Raising a lower bound a few operators at a time: 6 electrons in 5 orbitals of thioacetaldehyde with its C2–H7 bond stretched to 2.70 Å, with one electron removed

Thioacetaldehyde (C₂H₄S, SMILES CC=S, with its heavy atoms numbered from the left), with its C2–H7 bond stretched from 1.09 to 2.70 Å. Its heavy atoms lie in the xy plane. Bond lengths in Å: C2–S 1.61. We keep 6 electrons in 5 atom-centred combinations of RHF/cc-pVDZ orbitals, and freeze the other 26. They are 1 = sp(C2→H7), 2 = s(H7), 3 = pz(C2), 4 = pz(S), 5 = p(S).

Let a_p and b_p remove an up and a down electron from orbital p, and E_pq = a_p†a_q + b_p†b_q. Then H = Σ h_pq E_pq + ½ Σ (pq|rs) (E_pq E_rs − δ_qr E_ps) is defined by these rounded integrals, with h_pq = h_qp and (pq|rs) = (qp|rs) = (rs|pq). Any others are set to zero. That can drop small repulsion integrals. With that and the rounding, this H is only a model of the active space. Energies are in millihartree.
h11 = −1926, h22 = −1316, h33 = −1878, h44 = −1954, h55 = −1958, h12 = −28, h15 = −112, h25 = 1, h34 = −121
(11|11) = 603, (11|22) = 235, (11|33) = 538, (11|44) = 273, (11|55) = 274, (22|22) = 564, (22|33) = 201, (22|44) = 146, (22|55) = 149, (33|33) = 614, (33|44) = 291, (33|55) = 278, (44|44) = 479, (44|55) = 425, (55|55) = 478
(12|12) = 6, (13|13) = 35, (14|14) = 2, (15|15) = 5, (34|34) = 6, (45|45) = 27
(11|12) = −21, (11|15) = −4, (11|25) = 2, (11|34) = −10, (22|12) = −12, (22|15) = −5, (22|25) = 10, (33|12) = −22, (33|15) = 3, (33|34) = −9, (44|12) = −4, (44|15) = 8, (44|25) = 2, (44|34) = 2, (55|12) = −4, (55|15) = 8, (55|25) = 3
(13|14) = −2, (13|45) = 3, (15|34) = 3

Here we take one electron away, and keep the same orbitals and geometry.

E₀ is the lowest energy of this finite-basis H for N↑ = 3 up and N↓ = 2 down electrons. Write u_p = a_p†a_p and d_p = b_p†b_p for the occupations. ⟨H⟩ is linear in the moments, the expectation values of normal-ordered products, which make up the reduced density matrices (RDMs). As H is real, we can take the state to be real, so that a product and its adjoint have the same moment. Minimizing ⟨H⟩ over all values of the moments that meet a chosen set of necessary conditions is a semidefinite program, and gives a lower bound (the variational 2-RDM method, or bootstrap).

The N-representability conditions that we impose are:
- Sum rules: ⟨(N↑ − 3)X⟩ = ⟨(N↓ − 2)X⟩ = 0, where X is 1, a_p†a_q or b_p†b_q.
- Box bounds: a product of occupations has a moment between 0 and 1, and any other moment is within ±0.5.
- ⟨A†A⟩ ≥ 0 for each single operator A that is a product of one or two creators or annihilators.
- The square O†O has ⟨O†O⟩ ≥ 0 for every real combination O of the operators in a chosen basis, so that their moment matrix ⟨A†B⟩ is positive semidefinite. It has a block for each way of changing N↑ and N↓: a†a (with b†b and 1), a†b, b†a, aa, ba, bb, a†a†, a†b†, b†b†, a, b, a† and b†. Complete blocks give the P (pair), Q (hole pair) and G (particle–hole) conditions.

This H is small enough to diagonalize, so we do that first. To make a trial state, we take the main kets of the exact lowest state, and optimize and round their amplitudes. This trial state, which we don't normalize, gives an upper bound. In its kets, pq creates the singlet pair a_p†b_q† + a_q†b_p†, pp creates a_p†b_p†, and a lone p creates a_p†.
ψ = 50|15 44 2⟩ + 44|34 55 2⟩ + 41|15 34 2⟩ + 33|11 44 2⟩ + 30|44 55 2⟩ + 27|33 55 2⟩ − 21|11 44 5⟩ + 16|34 55 1⟩ + 15|11 34 2⟩ + 14|15 33 2⟩ − 13|11 34 5⟩ + 13|44 55 1⟩ − 9|12 44 5⟩ + 9|33 55 1⟩ − 7|12 34 5⟩ + 5|13 45 2⟩ − 5|22 34 5⟩ − 5|22 44 5⟩ + 4|11 33 2⟩ − 4|11 33 5⟩ − 3|22 44 1⟩ − 3|33 44 2⟩ − 2|12 33 5⟩ − 2|22 33 5⟩ − 2|22 34 1⟩
Its energy is U ≈ −6626.497, and its correlation energy, counted from the determinant of its most occupied natural orbitals, is 71. The orbitals hold 0.86, 0.94, 0.67, 1.33 and 1.21 electrons, each rounded separately. By the gap we mean U minus the lower bound, and by a gain or loss a rise or fall of the lower bound. We also solve with complete blocks beforehand, and use that bound and E₀ to judge our progress and decide when to stop.

We start from 25 operators, and add 70 by a quick search that, after each solve, takes the candidate with the highest estimated gain per operator. That gives this basis:
Complete blocks: b†a
Block a†a: 1, u1, a2†a3, a2†a4, u3, u4, u5, d1, b1†b3, b1†b4, b2†b3, d3, b4†b1, d4, b5†b3, d5
Block a†b: a3†b3, a3†b4, a4†b4, a5†b1, a5†b5
Block aa: a3a1, a4a1, a3a2
Block ba: all but b4a1, b5a1, b3a2, b4a2, b1a4 and b3a4
Block bb: b3b1, b4b1, b3b2
Block a†a†: all but a2†a4†
Block a†b†: a1†b1†, a1†b2†, a2†b2†, a3†b4†, a4†b4†, a5†b1†, a5†b5†
Block b†b†: b1†b3†, b1†b4†, b4†b5†
Block b: b1, b2, b5
Block a†: a3†, a4†
The bound is then −6739.2.

At each step we look for single operators or small groups that would rule out the current minimizer, and shortlist them, mainly by cheap estimates that use ψ. We try each candidate by solving again, and keep the one that raises the bound most per operator. Those that we show or work through are picked afterwards: the winner, and a sample that favours large gains and violations. Choices are made before rounding, and ties or very near ties are broken arbitrarily. Gains, losses and computed bounds follow from the rounded gaps, so a very small gain or loss shows as zero. Moments, matrix entries, weights and other diagnostics are each rounded from unrounded values, so they can disagree in the last digits, or show as zero when small. Numbers are computed in floating point unless they are called proved. Proved bounds are rounded outwards, and the windows between them come from the printed numbers, as do percentages. By the minimizer we mean the optimal moments, taken near their analytic centre if they aren't unique.

In tables, O combines the new operators, and perhaps some already in the basis, so that its square has a negative average at the minimizer.

Steps 1 to 9, showing only what we keep:
step | gap | add | O | ⟨O†O⟩ | in ψ | gain
1 | 112.7 | a1†a5 | u5 + 0.9 a1†a5 − 0.7 d3 − 0.6 u1 − 0.6 u3 − 0.6 d1 | −0.22 | 0.17 | 11.6
2 | 101.1 | a5†a1 | a5†a1 − 0.8 d5 + 0.7 u1 − 0.7 u4 + 0.7 d3 | −0.45 | 0.15 | 23.3
3 | 77.8 | a2†b1† | a2†b1† + 0.9 a2†b2† + 0.7 a5†b5† | −0.33 | 0.038 | 7.1
4 | 70.7 | b5†b1 | b5†b1 − d5 + 0.9 d3 − 0.5 u4 | −0.42 | 0.24 | 11.2
5 | 59.5 | b1†b5 | d1 − 0.9 b1†b5 − 0.8 u4 + 0.5 u1 + 0.5 d3 | −0.27 | 0.15 | 11.0
6 | 48.5 | a1†a2 | u1 − 0.9 u4 − 0.7 a1†a2 + 0.7 d3 + 0.6 d1 − 0.5 a1†a5 | −0.15 | 0.26 | 7.8
7 | 40.7 | a4†a3 | a4†a3 + 0.6 u3 − 0.5 u5 + 0.5 d3 − 0.4 u4 − 0.4 d5 | −0.091 | 0.041 | 3.9
8 | 36.8 | a3†a4 | a3†a4 + u4 − 0.7 u3 − 0.7 d1 − 0.7 d3 − 0.6 u1 | −0.11 | 0.15 | 6.1
9 | 30.7 | b3†b4 | d3 − 0.9 b3†b4 + 0.7 d1 − 0.7 b1†b5 | −0.18 | 0.19 | 3.4

The dual solution is a certificate: it writes ⟨H⟩ as the bound plus nonnegative terms, such as weighted squares. A term's slack is its value in ψ, so the slacks add up to the gap and show where the bound, or ψ, falls short. In a tight certificate, an operator's square can therefore have a large weight only if the operator nearly annihilates ψ. A certificate's split into squares isn't unique, so squares that we quote in different places can come from different splits. If a square averages to −v at the minimizer, forcing it up to zero should raise the bound by about kv²/2, where k is its stiffness. A new operator often gains more than that, since it allows other squares too. One extra solve gives the stiffness of every square: 1/k = gᵀ(∇²Φ)⁻¹g, where g is the gradient of that average with respect to the independent moments, and Φ = −μ Σ log det is the interior-point solver's barrier, summed over the blocks and scalar inequalities, at the central path's point with μ = gap/200.

Step 10. The gap is 27.26. We try 31 candidates, and show 10.
Slack in each block or other part of the certificate, leaving out any that rounds to zero: a†a 11.0, a†b 2.1, b†a 4.3, ba 6.7, bb 0.8, a†a† 0.7, a†b† 1.0, b 0.7.
Terms with most slack, taking at most one from each block: the square of d1 − 0.99 u5 + 0.98 u1 − 0.88 u4 + … with weight 69 has 7; the square of b1a3 + 0.62 b3a1 − 0.53 b3a5 + 0.46 b4a5 + … with weight 42 has 3.1; the square of a3†b4 − 0.94 a3†b3 − 0.35 a5†b5 + 0.35 a5†b1 + … with weight 54 has 2.1.
(a) The minimizer has ⟨a1†b4†b3a5⟩ = 0.28 (0.23 in ψ; coefficient 6 in ⟨H⟩, counting every term with this moment) and ⟨d4a1†a5⟩ = 0.19 (0.26 in ψ; coefficient 16 in ⟨H⟩). For A = b4†b3, B = a5†a1, C = d4 and D = u3,
⟨A†A⟩ = ⟨d3⟩ − ⟨d3d4⟩ = 0.358
⟨A†B⟩ = ⟨a1†b4†b3a5⟩ = 0.276, ⟨B†B⟩ = ⟨u1⟩ − ⟨u1u5⟩ = 0.28
⟨A†C⟩ = ⟨b3†b4⟩ = 0.438, ⟨B†C⟩ = ⟨d4a1†a5⟩ = 0.188, ⟨C†C⟩ = ⟨d4⟩ = 0.62
⟨A†D⟩ = ⟨u3b3†b4⟩ = 0.11, ⟨B†D⟩ = ⟨u3a1†a5⟩ = 0.11, ⟨C†D⟩ = ⟨u3d4⟩ = 0.26, ⟨D†D⟩ = ⟨u3⟩ = 0.34
So O = A − 0.6B − 0.6C + 0.3D has ⟨O†O⟩ = −0.076, against 0.043 in ψ.
Adding b4†b3 would give the enlarged matrix the lowest eigenvalue −0.086, whose eigenvector's square has stiffness 350, which suggests a gain of 1.3. It gains 5.75.
(b) The minimizer has ⟨d2⟩ = 0.09 (0.01 in ψ) and ⟨a2†a5⟩ = −0.19 (−0.14 in ψ; coefficient 2 in ⟨H⟩). For A = a2†b2†, B = a5†b2† and C = a5†b1†,
⟨A†A⟩ = 1 − ⟨u2⟩ − ⟨d2⟩ + ⟨u2d2⟩ = 0.08
⟨A†B⟩ = −⟨a2†a5⟩ + ⟨d2a2†a5⟩ = 0.189, ⟨B†B⟩ = 1 − ⟨u5⟩ − ⟨d2⟩ + ⟨u5d2⟩ = 0.28
⟨A†C⟩ = ⟨a2†b2†b1a5⟩ = 0.00, ⟨B†C⟩ = −⟨b1†b2⟩ + ⟨u5b1†b2⟩ = −0.14, ⟨C†C⟩ = 1 − ⟨u5⟩ − ⟨d1⟩ + ⟨u5d1⟩ = 0.22
So O = A − 0.7B − 0.4C has ⟨O†O⟩ = −0.091, against 0.075 in ψ.
Adding a5†b2† would give eigenvalue −0.13 and stiffness 49, so we expect 0.41. It gains 0.56.
Gains from other candidates: a2†a1 → 0.95; b1†b2 → 1.73; a1†b5 → 0.75; a3†b1, a4†b1 and a5†b3 → 0.30; b3a2 → 0.68; b1a4 → 1.29; b3a4 → 1.29; a3†b3† → 0.90.
We keep b4†b3, which moves an electron from pz(C2) to pz(S). The operator b4†b3 − 0.7 d4 takes an electron from the antibonding combination of pz(C2) and pz(S), φ3 − 0.7φ4 (where φ_p is orbital p), which holds only 0.04 down electrons. So its square averages to only 0.054 in ψ, against 0.34 for b4†b3 alone. The new certificate has b4†b3 in the square of b4†b3 − 0.82 d4 + 0.78 d3 + 0.22 + …, with weight 61, and its cross terms with b4†b3 supply −74 of the coefficient −242 of ⟨b3†b4⟩ in ⟨H⟩.

Step 11. The gap is 21.51. We try 30 candidates, and show 10.
The off-diagonal moments that lower the minimizer's energy most, relative to ψ, are ⟨a1†b3†b1a3⟩ = −0.09 (−0.02 in ψ; coefficient 70 in ⟨H⟩), ⟨a4†b5†b4a5⟩ = −0.10 (−0.02 in ψ; coefficient 54 in ⟨H⟩) and ⟨a1†b1†b3a3⟩ = −0.04 (0.00 in ψ; coefficient 70 in ⟨H⟩).
The minimizer has ⟨u5b1†b2⟩ = −0.02 (0.05 in ψ; coefficient −8 in ⟨H⟩), ⟨b1†b2⟩ = 0.10 (0.06 in ψ; coefficient −56 in ⟨H⟩), ⟨u5d2⟩ = 0.07 (0.01 in ψ), ⟨d1⟩ = 0.46, ⟨d2⟩ = 0.07 and ⟨u5d1⟩ = 0.39. For O = a5†b2 − 0.8 a5†b1,
⟨O†O⟩ = [⟨d2⟩ − ⟨u5d2⟩] + 0.64[⟨d1⟩ − ⟨u5d1⟩] − 1.6[⟨b1†b2⟩ − ⟨u5b1†b2⟩] = 0.000 + 0.045 − 0.192 = −0.147, against 0.034 in ψ.
Adding a5†b2 would give eigenvalue −0.10 and stiffness 74, so we expect 0.37. It gains 0.65.
Other candidates:
add | lowest eigenvector of the enlarged matrix | eigenvalue −v | eigenvector's square in ψ | k | kv²/2 | gain
b1†b2 | 0.7 b1†b2 − 0.4 u4 + 0.4 u5 − 0.2 a3†a4 + … | −0.14 | 0.013 | 30 | 0.29 | 1.34
b2†b1 | 0.4 u4 − 0.4 u5 + 0.4 u3 − 0.3 b2†b1 + … | −0.045 | 0.043 | 120 | 0.12 | 1.42
b3†b2 | 0.7 b3†b2 + 0.5 b1†b4 − 0.3 b1†b3 + 0.3 b4†b1 + … | −0.086 | 0.042 | 31 | 0.11 | 0.15
b4†b5 | 0.6 b4†b1 − 0.5 b4†b5 − 0.4 b5†b3 − 0.4 b1†b3 + … | −0.068 | 0.016 | 68 | 0.16 | 0.30
b5†b2 | 0.7 b5†b2 − 0.4 d3 + 0.4 u5 − 0.2 u3 + … | −0.13 | 0.012 | 8.7 | 0.07 | 1.37
a4†b3 | 0.7 a4†b3 − 0.5 a5†b1 + 0.4 a5†b5 − 0.2 a4†b4 + … | −0.080 | 0.0061 | 79 | 0.25 | 1.12
b1a4 | 0.6 b1a4 − 0.5 b2a4 − 0.4 b5a4 − 0.3 b4a5 + … | −0.11 | 0.014 | 110 | 0.67 | 1.31
b3a4 | 0.6 b3a4 − 0.4 b5a5 + 0.4 b1a5 − 0.3 b4a4 + … | −0.13 | 0.025 | 52 | 0.44 | 0.53
a2†b5† | 0.6 a2†b5† − 0.6 a4†b4† − 0.4 a2†b2† − 0.2 a3†b4† + … | −0.065 | 0.0054 | 95 | 0.20 | 0.85
We keep b2†b1, which moves an electron from sp(C2→H7) to s(H7).

Step 12. The gap is 20.09. We try 31 candidates, and show 8.
Slack by part: box bounds 0.1, single operators 0.1, a†a 7.3, a†b 1.9, b†a 3.2, ba 5.5, bb 0.2, a†a† 0.6, a†b† 1.0, b 0.2.
Terms with most slack: the square of u1 + 0.87 d1 + 0.85 u3 + 0.83 d3 + … with weight 79 has 4.3; the square of b1a3 + 0.6 b3a1 − 0.5 b5a3 − 0.42 b3a5 + … with weight 46 has 2.8; the square of a4†b4 + 0.81 a3†b4 − 0.7 a5†b5 + 0.59 a5†b1 + … with weight 27 has 1.7.
(a) The minimizer has ⟨a4†b3†b1a5⟩ = −0.15 (0.01 in ψ; coefficient 6 in ⟨H⟩), ⟨d1⟩ = 0.46, ⟨d3⟩ = 0.35, ⟨u3d1⟩ = 0.11, ⟨u4d1⟩ = 0.35, ⟨u5d3⟩ = 0.29, ⟨d1a3†a4⟩ = 0.19 and ⟨a3†b3†b1a5⟩ = −0.04. For O = a4†b1 − 0.9 a5†b3 + 0.5 a3†b1,
⟨O†O⟩ = [⟨d1⟩ − ⟨u4d1⟩] + 0.81[⟨d3⟩ − ⟨u5d3⟩] + 0.25[⟨d1⟩ − ⟨u3d1⟩] + 1.8⟨a4†b3†b1a5⟩ − ⟨d1a3†a4⟩ + 0.9⟨a3†b3†b1a5⟩ = 0.11 + 0.05 + 0.09 − 0.27 − 0.19 − 0.04 = −0.25, against 0.078 in ψ.
Adding a3†b1, a4†b1 and a5†b3 would give eigenvalue −0.12 and stiffness 99, so we expect 0.71. They gain 0.51, though none of them helps alone.
(b) The minimizer has ⟨b1†b3†b4b2⟩ = 0.142 (0.02 in ψ; coefficient 0 in ⟨H⟩), ⟨d2⟩ = 0.06, ⟨d4⟩ = 0.64, ⟨d1d2⟩ = 0, ⟨d3d4⟩ = 0, ⟨b3†b4⟩ = 0.42 and ⟨d4b1†b2⟩ = 0.02. For O = b1†b2 − 0.9 b4†b3 + 0.5 d4,
⟨O†O⟩ = [⟨d2⟩ − ⟨d1d2⟩] + 0.81[⟨d3⟩ − ⟨d3d4⟩] + 0.25⟨d4⟩ − 1.8⟨b1†b3†b4b2⟩ + ⟨d4b1†b2⟩ − 0.9⟨b3†b4⟩ = 0.060 + 0.284 + 0.160 − 0.256 + 0.020 − 0.378 = −0.110, against 0.060 in ψ.
Adding b1†b2 would give eigenvalue −0.11 and stiffness 97, so we expect 0.59. It gains 1.52.
Gains from other candidates: a5†a2 → 1.33; b3†b2 → 0.44; b5†b2 → 1.11; b4a1 → 0.78; b3a4 → 0.79; b4b2 → 0.35.
We keep b1†b2, which moves an electron from s(H7) to sp(C2→H7).

Step 13. The gap is 18.57. We try 30 candidates.
As a check, we then solve for each operator not yet in block a†a, with these gains: a1†a3 → 0.49; a1†a4 → 0.42; a2†a1 → 0.96; u2 → 0.00; a2†a5 → 0.49; a3†a1 → 0.02; a3†a2 → 0.03; a3†a5 → 0.05; a4†a1 → 0.24; a4†a2 → 0.11; a4†a5 → 0.20; a5†a2 → 1.40; a5†a3 → 0.37; a5†a4 → 0.02; d2 → 0.00; b2†b4 → 0.26; b2†b5 → 0.41; b3†b1 → 0.28; b3†b2 → 0.20; b3†b5 → 0.10; b4†b2 → 0.11; b4†b5 → 0.29; b5†b2 → 0.93; b5†b4 → 0.13.
And for each not yet in block a†b: a1†b1 → 0.36; a1†b2 → 0.10; a1†b3 → 0.00; a1†b4 → 0.00; a1†b5 → 0.37; a2†b1 → 0.13; a2†b2 → 0.12; a2†b3 → 0.00; a2†b4 → 0.00; a2†b5 → 0.11; a3†b1 → 0.00; a3†b2 → 0.00; a3†b5 → 0.00; a4†b1 → 0.00; a4†b2 → 0.00; a4†b3 → 0.97; a4†b5 → 0.00; a5†b2 → 0.31; a5†b3 → 0.00; a5†b4 → 0.00.
The best of these is also the best of our candidates. We keep a5†a2, which moves an electron from s(H7) to p(S).

Step 14. The gap is 17.17. We try 29 candidates, and show 12.
(a) The minimizer has ⟨a1†b1†b3a3⟩ = −0.05 (0.00 in ψ; coefficient 70 in ⟨H⟩) and ⟨a3†b3†b1a5⟩ = −0.06 (−0.01 in ψ; coefficient 0 in ⟨H⟩). For A = a1†b1†, B = a3†b3†, C = a3†b4† and D = a5†b1†,
⟨A†A⟩ = 1 − ⟨u1⟩ − ⟨d1⟩ + ⟨u1d1⟩ = 0.22
⟨A†B⟩ = ⟨a1†b1†b3a3⟩ = −0.049, ⟨B†B⟩ = 1 − ⟨u3⟩ − ⟨d3⟩ + ⟨u3d3⟩ = 0.37
⟨A†C⟩ = ⟨a1†b1†b4a3⟩ = −0.033, ⟨B†C⟩ = −⟨b3†b4⟩ + ⟨u3b3†b4⟩ = −0.312, ⟨C†C⟩ = 1 − ⟨u3⟩ − ⟨d4⟩ + ⟨u3d4⟩ = 0.29
⟨A†D⟩ = −⟨a1†a5⟩ + ⟨d1a1†a5⟩ = −0.201, ⟨B†D⟩ = ⟨a3†b3†b1a5⟩ = −0.056, ⟨C†D⟩ = ⟨a3†b4†b1a5⟩ = 0.010, ⟨D†D⟩ = 1 − ⟨u5⟩ − ⟨d1⟩ + ⟨u5d1⟩ = 0.23
So O = A + B + C + 0.9D has ⟨O†O⟩ = −0.17, against 0.063 in ψ.
Adding a3†b3† would give eigenvalue −0.058 and stiffness 670, so we expect 1.1. It gains 1.33.
(b) The minimizer has ⟨a2†b3†b2a3⟩ = 0.062 (0.00 in ψ; coefficient 0 in ⟨H⟩), ⟨a1†b3†b2a3⟩ = −0.021 (−0.001 in ψ; coefficient 0 in ⟨H⟩), ⟨u1d3⟩ = 0.12, ⟨u2d3⟩ = 0.29, ⟨u3d2⟩ = 0.015 and ⟨d3a1†a2⟩ = 0.098. For O = b2a3 + 0.4 b3a1 − 0.3 b3a2,
⟨O†O⟩ = ⟨u3d2⟩ + 0.16⟨u1d3⟩ + 0.09⟨u2d3⟩ + 0.8⟨a1†b3†b2a3⟩ − 0.6⟨a2†b3†b2a3⟩ − 0.24⟨d3a1†a2⟩ = 0.0150 + 0.0192 + 0.0261 − 0.0168 − 0.0372 − 0.0235 = −0.0172, against 0.029 in ψ.
Adding b3a2 would give eigenvalue −0.047 and stiffness 100, so we expect 0.11. It gains 0.50.
Gains from other candidates: a1†a4 → 0.36; b2†b4 → 0.32; b4†b2 → 0.11; a2†b1 → 0.09; a3†b1, a4†b1 and a5†b3 → 0.62; b5a1 → 0.92; b3a4 → 0.70; b2b1 and b5b1 → 0.73; b5b3 → 0.28; a4†b3† → 0.69.
We keep a3†b3†, which puts a pair into pz(C2). The operator a3†b3† + 1.4 a3†b4† puts an electron into the bonding combination of pz(C2) and pz(S), φ3 + 1.4φ4, which already holds 0.96 down electrons. So its square averages to only 0.058 in ψ, against 0.39 for a3†b3† alone. The new certificate has a3†b3† in the square of a3†b4† + 0.92 a4†b4† + 0.63 a3†b3† + 0.5 a1†b1† + …, with weight 24, and its cross terms with a3†b3† supply 15 of the coefficient 70 of ⟨a1†b1†b3a3⟩ in ⟨H⟩.

Step 15. The gap is 15.84. We try 29 candidates, and show 9.
(a) The minimizer has ⟨a1†b3†b2a4⟩ = −0.050 (0.00 in ψ; coefficient 0 in ⟨H⟩), ⟨a1†b4†b2a4⟩ = 0.032 (0.001 in ψ; coefficient 0 in ⟨H⟩), ⟨u1d3⟩ = 0.112, ⟨u1d4⟩ = 0.30, ⟨u4d2⟩ = 0.04 and ⟨u1b3†b4⟩ = 0.171. For O = b3a1 + 0.9 b2a4 − 0.6 b4a1,
⟨O†O⟩ = ⟨u1d3⟩ + 0.81⟨u4d2⟩ + 0.36⟨u1d4⟩ + 1.8⟨a1†b3†b2a4⟩ − 1.2⟨u1b3†b4⟩ − 1.08⟨a1†b4†b2a4⟩ = 0.112 + 0.032 + 0.108 − 0.090 − 0.205 − 0.035 = −0.078, against 0.018 in ψ.
Adding b4a1 would give eigenvalue −0.050 and stiffness 190, so we expect 0.24. It gains 1.07.
(b) The minimizer has ⟨a4†b3†b1a5⟩ = −0.10 (0.01 in ψ; coefficient 6 in ⟨H⟩), ⟨a4†b3†b5a5⟩ = 0.06 (0.01 in ψ; coefficient 0 in ⟨H⟩), ⟨u4d3⟩ = 0.29, ⟨u4d4⟩ = 0.37, ⟨u5d1⟩ = 0.40, ⟨u5d5⟩ = 0.26, ⟨u4b3†b4⟩ = 0.30, ⟨u5b1†b5⟩ = 0.29, ⟨a4†b4†b1a5⟩ = 0.02 and ⟨a4†b4†b5a5⟩ = −0.02. For O = b3a4 − 0.9 b5a5 − 0.8 b4a4 + 0.8 b1a5,
⟨O†O⟩ = ⟨u4d3⟩ + 0.81⟨u5d5⟩ + 0.64⟨u4d4⟩ + 0.64⟨u5d1⟩ − 1.8⟨a4†b3†b5a5⟩ − 1.6⟨u4b3†b4⟩ + 1.6⟨a4†b3†b1a5⟩ + 1.44⟨a4†b4†b5a5⟩ − 1.44⟨u5b1†b5⟩ − 1.28⟨a4†b4†b1a5⟩ = 0.99 (diagonal) − 1.22 (cross terms) = −0.23, against 0.052 in ψ.
Adding b3a4 would give eigenvalue −0.10 and stiffness 48, so we expect 0.24. It gains 0.42.
Gains from other candidates: a2†a1 → 0.57; a2†a5 → 0.28; a2†b1 → 0.05; b5a1 → 0.61; b1a4 → 0.66; a1†b5† → 0.30; a1†b5† and a4†b3† → 0.60.
We keep b4a1, which takes a pair from sp(C2→H7) and pz(S). The operator b4a1 − 1.4 b3a1 takes an electron from the antibonding combination of pz(S) and pz(C2), φ4 − 1.4φ3, which holds only 0.04 down electrons. So its square averages to only 0.042 in ψ, against 0.30 for b4a1 alone. The new certificate has b4a1 in the square of b3a1 + 0.82 b1a3 − 0.43 b4a1 − 0.42 b5a3 + …, with weight 27.

Step 16. The gap is 14.77. We try 29 candidates, and show 9.
Slack by part: box bounds 0.1, single operators 0.1, a†a 5.9, a†b 1.7, b†a 2.0, ba 3.2, a†a† 0.5, a†b† 1.3.
Terms with most slack: the square of d1 + 0.99 u1 + 0.94 u3 − 0.93 u5 + … with weight 59 has 3.6; the square of a4†b4 + 0.62 a3†b4 − 0.48 a5†b5 + 0.34 a5†b1 + … with weight 40 has 1.5.
(a) The minimizer has ⟨d3b2†b5⟩ = 0.122 (0.02 in ψ; coefficient 0 in ⟨H⟩), ⟨d2⟩ = 0.04, ⟨d3⟩ = 0.34, ⟨d4⟩ = 0.65, ⟨d2d5⟩ = 0.01, ⟨d3d4⟩ = 0, ⟨b3†b4⟩ = 0.42 and ⟨b2†b3†b5b4⟩ = 0. For O = b5†b2 − 0.8 d3 + 0.5 b3†b4,
⟨O†O⟩ = [⟨d2⟩ − ⟨d2d5⟩] + 0.64⟨d3⟩ + 0.25[⟨d4⟩ − ⟨d3d4⟩] − 1.6⟨d3b2†b5⟩ − ⟨b2†b3†b5b4⟩ − 0.8⟨b3†b4⟩ = 0.030 + 0.218 + 0.163 − 0.195 + 0.000 − 0.336 = −0.120, against 0.034 in ψ.
Adding b5†b2 would give eigenvalue −0.11 and stiffness 3.4, so we expect 0.02. It gains 1.02.
(b) The minimizer has ⟨a4†b5†b4a5⟩ = −0.10 (−0.02 in ψ; coefficient 54 in ⟨H⟩) and ⟨a4†b5†b3a5⟩ = 0.038 (0.008 in ψ; coefficient 0 in ⟨H⟩). For A = a4†b3, B = a4†b4 and C = a5†b5,
⟨A†A⟩ = ⟨d3⟩ − ⟨u4d3⟩ = 0.053
⟨A†B⟩ = ⟨b3†b4⟩ − ⟨u4b3†b4⟩ = 0.120, ⟨B†B⟩ = ⟨d4⟩ − ⟨u4d4⟩ = 0.28
⟨A†C⟩ = −⟨a4†b5†b3a5⟩ = −0.038, ⟨B†C⟩ = −⟨a4†b5†b4a5⟩ = 0.10, ⟨C†C⟩ = ⟨d5⟩ − ⟨u5d5⟩ = 0.25
So O = A − 0.5B + 0.3C has ⟨O†O⟩ = −0.027, against 0.020 in ψ.
Adding a4†b3 would give eigenvalue −0.035 and stiffness 980, so we expect 0.60. It gains 1.12.
(c) The minimizer has ⟨b1†b2†b4b3⟩ = 0.11 (0.00 in ψ; coefficient 0 in ⟨H⟩) and ⟨d1d2⟩ = 0. For O = b2b1 − b4b3,
⟨O†O⟩ = ⟨d1d2⟩ + ⟨d3d4⟩ − 2⟨b1†b2†b4b3⟩ = 0.00 + 0.00 − 0.22 = −0.22, against 0.002 in ψ.
Adding b2b1 and b4b3 would give eigenvalue −0.11 and stiffness 18, so we expect 0.11. They gain 0.06, though neither helps alone. The new minimizer satisfies this square mainly by moving ⟨b1†b2†b4b3⟩ from 0.11 to 0.
Gains from other candidates: b4†b5 → 0.32; a1†b5 → 0.19; b5a1 → 0.63; b3a4 → 0.56; b5b3 → 0.35; a3†b5†, a4†b5† and a5†b4† → 1.72.
We keep a4†b3, which moves an electron from pz(C2) to pz(S) and flips its spin. The new certificate has a4†b3 in the square of a4†b4 − 0.86 a4†b3 + 0.47 a3†b4 − 0.23 a5†b5 + …, with weight 35, and its cross terms with a4†b3 supply −59 of the coefficient −242 of ⟨b3†b4⟩ in ⟨H⟩.

Step 17. The gap is 13.65. We try 30 candidates, and show 11.
(a) The minimizer has ⟨d3b2†b5⟩ = 0.111 (0.02 in ψ; coefficient 0 in ⟨H⟩), ⟨d2⟩ = 0.046, ⟨d3⟩ = 0.35, ⟨d4⟩ = 0.64, ⟨d2d5⟩ = 0.012, ⟨d3d4⟩ = 0, ⟨b3†b4⟩ = 0.42 and ⟨b2†b3†b5b4⟩ = 0. For O = b5†b2 − 0.8 d3 + 0.5 b3†b4,
⟨O†O⟩ = [⟨d2⟩ − ⟨d2d5⟩] + 0.64⟨d3⟩ + 0.25[⟨d4⟩ − ⟨d3d4⟩] − 1.6⟨d3b2†b5⟩ − ⟨b2†b3†b5b4⟩ − 0.8⟨b3†b4⟩ = 0.034 + 0.224 + 0.160 − 0.178 + 0.000 − 0.336 = −0.096, against 0.034 in ψ.
Adding b5†b2 would give eigenvalue −0.10 and stiffness 3.7, so we expect 0.02. It gains 0.92.
(b) The minimizer has ⟨a4†b3†b1a5⟩ = −0.08 (0.01 in ψ; coefficient 6 in ⟨H⟩), ⟨a4†b3†b5a5⟩ = 0.054 (0.01 in ψ; coefficient 0 in ⟨H⟩), ⟨u4d3⟩ = 0.29, ⟨u4d4⟩ = 0.37, ⟨u5d1⟩ = 0.40, ⟨u5d5⟩ = 0.26, ⟨u4b3†b4⟩ = 0.31, ⟨u5b1†b5⟩ = 0.30, ⟨a4†b4†b1a5⟩ = 0.02 and ⟨a4†b4†b5a5⟩ = −0.03. For O = b3a4 − 0.9 b5a5 − 0.8 b4a4 + 0.8 b1a5,
⟨O†O⟩ = ⟨u4d3⟩ + 0.81⟨u5d5⟩ + 0.64⟨u4d4⟩ + 0.64⟨u5d1⟩ − 1.8⟨a4†b3†b5a5⟩ − 1.6⟨u4b3†b4⟩ + 1.6⟨a4†b3†b1a5⟩ + 1.44⟨a4†b4†b5a5⟩ − 1.44⟨u5b1†b5⟩ − 1.28⟨a4†b4†b1a5⟩ = 0.99 (diagonal) − 1.22 (cross terms) = −0.23, against 0.052 in ψ.
Adding b3a4 would give eigenvalue −0.10 and stiffness 67, so we expect 0.34. It gains 0.59.
Gains from other candidates: a1†a3 → 0.36; b4†b2 → 0.05; b5†b4 → 0.19; a1†b1 → 0.69; a1†b2 → 0.11; b5a1 → 0.66; a1†b5† and a4†b3† → 0.62; a2†b5† → 0.42; a3†b5†, a4†b5† and a5†b4† → 0.88.
We keep b5†b2, which moves an electron from s(H7) to p(S). The new certificate has b5†b2 in the square of d3 − 0.96 b5†b2 + 0.45 b5†b1 − 1.07 + …, with weight 10, and its cross terms with b5†b2 supply −8.8 of the coefficient −56 of ⟨b1†b2⟩ in ⟨H⟩.

Step 18. The gap is 12.73. We try 29 candidates, and show 11.
(a) The minimizer has ⟨a2†b4†b5a4⟩ = 0.075 (0.00 in ψ; coefficient 0 in ⟨H⟩), ⟨a2†b4†b5a3⟩ = 0.058 (0.00 in ψ; coefficient 0 in ⟨H⟩), ⟨d4⟩ = 0.64, ⟨d5⟩ = 0.50, ⟨u2d5⟩ = 0.46, ⟨u3d4⟩ = 0.28, ⟨u4d4⟩ = 0.37 and ⟨d4a3†a4⟩ = 0.30. For O = a2†b5 + 0.9 a4†b4 + 0.7 a3†b4,
⟨O†O⟩ = [⟨d5⟩ − ⟨u2d5⟩] + 0.81[⟨d4⟩ − ⟨u4d4⟩] + 0.49[⟨d4⟩ − ⟨u3d4⟩] − 1.8⟨a2†b4†b5a4⟩ − 1.4⟨a2†b4†b5a3⟩ − 1.26⟨d4a3†a4⟩ = 0.040 + 0.219 + 0.176 − 0.135 − 0.081 − 0.378 = −0.159, against 0.066 in ψ.
Adding a2†b5 would give eigenvalue −0.093 and stiffness 34, so we expect 0.15. It gains 0.28.
(b) The minimizer has ⟨a4†b5†b4a5⟩ = −0.08 (−0.02 in ψ; coefficient 54 in ⟨H⟩). For A = a5†b5, B = a4†b4, C = a1†b1 and D = a3†b4,
⟨A†A⟩ = ⟨d5⟩ − ⟨u5d5⟩ = 0.242
⟨A†B⟩ = −⟨a4†b5†b4a5⟩ = 0.081, ⟨B†B⟩ = ⟨d4⟩ − ⟨u4d4⟩ = 0.273
⟨A†C⟩ = −⟨a1†b5†b1a5⟩ = −0.292, ⟨B†C⟩ = −⟨a1†b4†b1a4⟩ = −0.041, ⟨C†C⟩ = ⟨d1⟩ − ⟨u1d1⟩ = 0.364
⟨A†D⟩ = −⟨a3†b5†b4a5⟩ = −0.022, ⟨B†D⟩ = −⟨d4a3†a4⟩ = −0.296, ⟨C†D⟩ = −⟨a1†b4†b1a3⟩ = 0.041, ⟨D†D⟩ = ⟨d4⟩ − ⟨u3d4⟩ = 0.36
So O = A − 0.8B + 0.7C − 0.6D has ⟨O†O⟩ = −0.060, against 0.029 in ψ.
Adding a1†b1 would give eigenvalue −0.031 and stiffness 1400, so we expect 0.67. It gains 0.65.
Gains from other candidates: a2†a1 → 0.43; a4†a1 → 0.08; a2†b2 → 0.29; b3a2 → 0.27; b3a4 → 0.54; b5b1 and b4b3 → 0.22; b5b4 → 0.10; a2†a4† → 0.29; a1†b5† and a4†b3† → 0.61.
We keep a1†b1, which flips the spin in sp(C2→H7). To see why a5†b5 and a1†b1 go together, note that a5†b5|15 34 2⟩ = −a1†b1|15 34 2⟩. So this ket of ψ is annihilated by a5†b5 + a1†b1. Its square averages to 0.013 in ψ, against 0.25 for a5†b5 alone. The new certificate has a1†b1 in the square of a1†b1 + 0.92 a5†b5 + 0.71 a5†b1 − 0.67 a4†b4 + …, with weight 11.

Step 19. The gap is 12.08. We try 29 candidates, and show 9.
Off the diagonal, the energy is lowered most by ⟨a4†b5†b4a5⟩ = −0.07 (−0.02 in ψ; coefficient 54 in ⟨H⟩), ⟨a1†b3†b1a3⟩ = −0.06 (−0.02 in ψ; coefficient 70 in ⟨H⟩) and ⟨a1†b1†b3a3⟩ = −0.032 (−0.004 in ψ; coefficient 70 in ⟨H⟩).
add | eigenvector | −v | in ψ | k | kv²/2 | gain
a2†a1 | 0.7 a2†a1 − 0.4 u3 + 0.3 a3†a4 + 0.3 u4 + … | −0.047 | 0.010 | 260 | 0.29 | 0.44
a2†b1 | 0.7 a2†b1 + 0.5 a4†b3 + 0.4 a3†b3 − 0.3 a5†b5 + … | −0.034 | 0.0022 | 37 | 0.02 | 0.09
a2†b2 | 0.7 a2†b2 − 0.5 a4†b3 + 0.4 a4†b4 − 0.2 a5†b1 + … | −0.089 | 0.0039 | 8.3 | 0.03 | 0.29
b5a1 | 0.6 b5a1 − 0.6 b3a3 − 0.3 b1a5 + 0.2 b4a3 + … | −0.052 | 0.0070 | 250 | 0.34 | 0.52
b1a4 | 0.6 b1a4 − 0.6 b1a3 + 0.3 b3a5 − 0.3 b3a1 + … | −0.024 | 0.012 | 1000 | 0.29 | 0.65
b3a4 | 0.6 b3a4 + 0.5 b1a5 − 0.4 b5a5 − 0.3 b4a4 + … | −0.084 | 0.0079 | 130 | 0.46 | 0.51
b5b3 | 0.7 b4b1 + 0.6 b5b3 − 0.3 b3b1 − 0.2 b3b2 | −0.010 | 0.0040 | 990 | 0.05 | 0.09
a2†a4† | 0.7 a2†a4† + 0.6 a1†a4† + 0.3 a1†a3† − 0.2 a3†a5† + … | −0.040 | 0.0050 | 320 | 0.26 | 0.27
a3†b5†, a4†b5†, a5†b4† | 0.8 a4†b5† + 0.5 a5†b4† + 0.3 a3†b5† | −0.029 | 0.022 | 1900 | 0.80 | 1.04
We keep b1a4, which takes a pair from sp(C2→H7) and pz(S). The operator b1a4 − 1.5 b1a3 takes an electron from the antibonding combination of pz(S) and pz(C2), φ4 − 1.5φ3, which holds only 0.04 up electrons. So its square averages to only 0.041 in ψ, against 0.34 for b1a4 alone. The new certificate has b1a4 in the square of b1a3 − 0.75 b1a4 + 0.41 b5a4 − 0.05 b5a3 + …, with weight 36, and its cross terms with b1a4 supply 2.6 of the coefficient 6 of ⟨a3†b5†b1a4⟩ in ⟨H⟩.

Step 20. The gap is 11.43. We try 29 candidates, and show 10.
add | eigenvector | −v | in ψ | k | kv²/2 | gain
a2†a1 | 0.7 a2†a1 − 0.3 u3 + 0.3 a3†a4 − 0.3 b5†b1 + … | −0.039 | 0.0089 | 320 | 0.24 | 0.45
b3†b1 | 0.7 b4†b1 − 0.5 b5†b3 + 0.4 b3†b1 − 0.3 b1†b3 + … | −0.038 | 0.017 | 520 | 0.38 | 0.26
b3†b1, b5†b4 | 0.5 b4†b1 + 0.5 b5†b4 − 0.5 b5†b3 + 0.4 b3†b1 + … | −0.081 | 0.013 | 130 | 0.43 | 0.44
b3†b2 | 0.6 b3†b2 − 0.5 b1†b3 − 0.5 b5†b3 + 0.4 b4†b1 + … | −0.012 | 0.015 | 300 | 0.02 | 0.08
a2†b2 | 0.7 a2†b2 − 0.5 a4†b4 − 0.4 a3†b4 − 0.2 a5†b1 + … | −0.092 | 0.0079 | 7.9 | 0.03 | 0.18
b5a1 | 0.6 b5a1 − 0.6 b3a3 − 0.3 b1a5 − 0.3 b1a1 + … | −0.038 | 0.0067 | 240 | 0.17 | 0.36
b3a4 | 0.6 b3a4 + 0.4 b1a5 − 0.4 b5a5 − 0.4 b4a4 + … | −0.075 | 0.012 | 56 | 0.16 | 0.32
b5b1, b4b3 | 0.7 b5b1 + 0.7 b4b3 | −0.081 | 0.0006 | 210 | 0.69 | 0.32
a1†b5† | 0.6 a4†b4† + 0.5 a1†b5† − 0.4 a5†b1† − 0.3 a2†b1† + … | −0.034 | 0.0044 | 180 | 0.10 | 0.14
b1†b5†, b3†b4† | 0.8 b3†b4† + 0.7 b1†b5† | −0.064 | 0.0060 | 210 | 0.43 | 0.25
We keep a2†a1, which moves an electron from sp(C2→H7) to s(H7).

Step 21. The gap is 10.98. We try 29 candidates, and show 7.
add | eigenvector | −v | in ψ | k | kv²/2 | gain
a2†a5 | 0.6 a2†a5 + 0.5 b4†b3 + 0.4 d3 − 0.3 b3†b4 + … | −0.043 | 0.0049 | 180 | 0.17 | 0.42
a2†b2 | 0.7 a2†b2 − 0.4 a4†b4 − 0.4 a3†b4 − 0.4 a4†b3 + … | −0.079 | 0.010 | 15 | 0.05 | 0.18
a2†b5 | 0.7 a2†b5 + 0.4 a4†b4 − 0.4 a4†b3 + 0.3 a3†b4 + … | −0.086 | 0.0048 | 17 | 0.06 | 0.04
b3a4 | 0.6 b3a4 + 0.4 b1a5 − 0.4 b5a5 − 0.3 b4a4 + … | −0.074 | 0.0093 | 73 | 0.20 | 0.36
b5b1, b4b3 | 0.7 b5b1 + 0.7 b4b3 | −0.078 | 0.0006 | 240 | 0.73 | 0.34
b5b4 | 0.7 b4b1 − 0.6 b3b1 − 0.3 b3b2 + 0.3 b5b4 | −0.0089 | 0.0025 | 1600 | 0.06 | 0.14
b1†b5†, b3†b4† | 0.8 b3†b4† + 0.7 b1†b5† | −0.061 | 0.0060 | 240 | 0.45 | 0.26
We keep a2†a5, which moves an electron from p(S) to s(H7). The operator a2†a5 + 0.3 a1†a5 puts an electron into the combination of orbitals φ2 + 0.3φ1, which already holds 0.99 up electrons. So its square averages to only 0.0073 in ψ, against 0.077 for a2†a5 alone. The new certificate has a2†a5 in the square of d3 − 0.64 a2†a1 + 0.51 a2†a5 − 1.42 + …, with weight 28.

Step 22. The gap is 10.56. We try 29 candidates, and show 8.
Terms with most slack: the square of u4 + 0.99 u5 + 0.91 d4 − 1.05 + … with weight 71 has 3.0; the square of b1a3 + 0.8 b3a1 − 0.47 b1a4 + 0.4 b4a5 + … with weight 39 has 1.0; the square of a4†b4† + 0.66 a5†b5† − 0.55 a1†b1† − 0.37 a3†b3† + … with weight 20 has 0.7.
add | eigenvector | −v | in ψ | k | kv²/2 | gain
a1†a3 | 0.5 a2†a4 + 0.5 b5†b3 + 0.4 a2†a3 + 0.4 a1†a3 + … | −0.036 | 0.029 | 24 | 0.02 | 0.12
b3†b5 | 0.6 a2†a3 − 0.5 b4†b1 + 0.5 b5†b3 − 0.3 b3†b5 + … | −0.019 | 0.043 | 280 | 0.05 | 0.10
b4†b5 | 0.5 b4†b1 − 0.5 b1†b3 − 0.5 b4†b5 − 0.4 b5†b3 + … | −0.054 | 0.010 | 260 | 0.38 | 0.29
a2†b5 | 0.7 a2†b5 + 0.4 a4†b4 − 0.4 a4†b3 + 0.3 a3†b4 + … | −0.094 | 0.0050 | 17 | 0.08 | 0.06
b3a2 | 0.6 b2a4 + 0.4 b3a2 − 0.4 b1a3 − 0.3 b3a1 + … | −0.035 | 0.029 | 28 | 0.02 | 0.23
b3a4 | 0.6 b3a4 + 0.4 b1a5 − 0.3 b5a5 − 0.3 b4a4 + … | −0.089 | 0.015 | 48 | 0.19 | 0.34
b5b1, b4b3 | 0.7 b5b1 + 0.7 b4b3 | −0.075 | 0.0006 | 250 | 0.70 | 0.33
a1†b5† | 0.6 a5†b5† + 0.5 a1†b5† + 0.5 a4†b4† − 0.4 a5†b1† + … | −0.010 | 0.0088 | 310 | 0.02 | 0.05
We keep b3a4, which takes a pair from pz(C2) and pz(S). Note that b4a3|15 34 2⟩ = b3a4|15 34 2⟩. So this ket of ψ is annihilated by b4a3 − b3a4. Its square averages to 0.0030 in ψ, against 0.28 for b4a3 alone. The new certificate has b3a4 in the square of b4a3 − 0.7 b3a4 − 0.51 b3a3 − 0.29 b1a5 + …, with weight 15.

Step 23. The gap is 10.22. We try 29 candidates, and show 6.
Slack by part: single operators 0.1, a†a 5.0, a†b 0.8, b†a 0.8, ba 2.2, a†a† 0.2, a†b† 1.1.
add | eigenvector | −v | in ψ | k | kv²/2 | gain
a5†a3 | 0.5 b5†b3 + 0.5 a2†a3 − 0.5 a5†a3 + 0.4 a2†a4 + … | −0.029 | 0.032 | 21 | 0.01 | 0.08
b3†b1 | 0.7 b4†b1 − 0.5 b5†b3 + 0.4 b3†b1 − 0.2 a2†a4 + … | −0.039 | 0.026 | 220 | 0.17 | 0.28
b4†b5 | 0.5 b4†b1 − 0.5 b5†b3 − 0.5 b4†b5 − 0.5 b1†b3 + … | −0.054 | 0.014 | 340 | 0.50 | 0.33
a2†b2 | 0.7 a2†b2 − 0.6 a4†b3 − 0.2 a5†b1 − 0.2 a3†b4 + … | −0.087 | 0.0066 | 12 | 0.05 | 0.22
a2†b5 | 0.7 a2†b5 + 0.4 a4†b4 − 0.4 a4†b3 + 0.3 a3†b4 + … | −0.093 | 0.0045 | 15 | 0.06 | 0.05
a3†b5†, a4†b5†, a5†b4† | 0.8 a4†b5† + 0.5 a5†b4† + 0.4 a3†b5† | −0.020 | 0.020 | 1800 | 0.36 | 0.52
We keep b4†b5, which moves an electron from p(S) to pz(S). The new certificate has b4†b5 in the square of a2†a3 − 0.74 b4†b1 + 0.55 b4†b5 + 0.49 b5†b3 + …, with weight 4.9, and its cross terms with b4†b5 supply 4.0 of the coefficient 16 of ⟨d4b1†b5⟩ in ⟨H⟩.

Step 24. The gap is 9.89. We try 39 candidates, and show 5.
Gains from some candidates: b4†b2 → 0.00; a1†b5 → 0.22; b3a2 → 0.21; a2†a4† → 0.15; a4†b3† → 0.13.
A larger group can help where its members can't. So when progress is slow, we may also add many of a block's operators at once, and repeatedly drop those that the certificate needs least. Of the groups along the way that are small enough for one step (never over 14) and keep over 15% of the gain that the pruning starts with, we take the one that gains most per operator. Blocks that are hardly violated or lack fewer than four operators are left out. A dash means that the operators added gain too little to be worth pruning, or that pruning left no such group.
block | lowest eigenvalue if complete | missing operators | gain from all | group left by pruning | its gain | per operator
a†a | −0.11 | 19 | 3.99 | a3†a1, a3†a2, a3†a5, a4†a1, a4†a2, a4†a5, a5†a3, a5†a4, b3†b1, b3†b5, b5†b4 | 3.38 | 0.31
a†b | −0.091 | 18 | 1.31 | a1†b5, a3†b2, a4†b2, a5†b2 | 0.41 | 0.10
aa | −0.0017 | 7 | 0.00 | – | – | –
bb | −0.091 | 7 | 0.48 | – | – | –
a†b† | −0.088 | 16 | 1.28 | a3†b5†, a4†b5†, a5†b3†, a5†b4† | 0.59 | 0.15
b†b† | −0.059 | 7 | 0.01 | – | – | –
We keep a3†a1, a3†a2, a3†a5, a4†a1, a4†a2, a4†a5, a5†a3, a5†a4, b3†b1, b3†b5 and b5†b4.

With 34 operators added, the bound is −6633.01 and the gap is 6.51. We stop here to keep the program small.

Gains from completing one block: a†a → 0.61; a†b → 0.84; aa → 0.00; ba → 0.34; bb → 0.41; a†a† → 0.00; a†b† → 0.47; b†b† → 0.00.
Completing every block, which gives all of P, Q and G, would leave a gap of 4.49. Adding the T1 and T2 conditions as well, ⟨O†O + OO†⟩ ≥ 0 for every cubic O, would leave 1.296.

To see which of the first 18 choices still matter, we take each out of the final basis in turn:
operators | gain when added | loss if removed now
a1†a5 | 11.6 | 3.73
a5†a1 | 23.3 | 5.95
a2†b1† | 7.1 | 0.02
b5†b1 | 11.2 | 5.64
b1†b5 | 11.0 | 3.96
a1†a2 | 7.8 | 2.04
a4†a3 | 3.9 | 6.14
a3†a4 | 6.1 | 2.10
b3†b4 | 3.4 | 3.73
b4†b3 | 5.75 | 5.85
b2†b1 | 1.42 | 0.30
b1†b2 | 1.52 | 1.12
a5†a2 | 1.40 | 0.98
a3†b3† | 1.33 | 0.08
b4a1 | 1.07 | 0.32
a4†b3 | 1.12 | 0.13
b5†b2 | 0.92 | 0.53
a1†b1 | 0.65 | 0.12

The sum-of-squares certificate for the conditions that we chose, rounded to rational numbers and verified in exact arithmetic, proves E₀ ≥ −6633.02. These are some of its main squares:
weight | operator | slack
241 | u4 + 0.81 d4 + 0.74 u5 − 2.36 + … | 1.0
191 | d1 + 0.86 u1 + 0.75 d3 − 1.54 + … | 1.4
80 | d3 + 0.57 u3 + 0.54 b4†b3 − 1.02 + … | 0.3
74 | d5 + 0.73 u5 − 0.56 b5†b1 − 1.27 + … | 0.6
35 | a5†a1 + 0.62 u1 − 0.46 u5 − 0.44 b4†b3 + … | 0.1
35 | b4†b5 + 0.69 a4†a5 + 0.5 b3†b1 + 0.47 a3†a1 + … | 0.2

With the trial state, we have proved −6633.02 ≤ E₀ ≤ −6626.49, a window of 6.53, or 9.2% of ψ's correlation energy. Our earlier diagonalization gave E₀ ≈ −6627.03, so the lower bound is off by 5.99 and the upper by 0.54.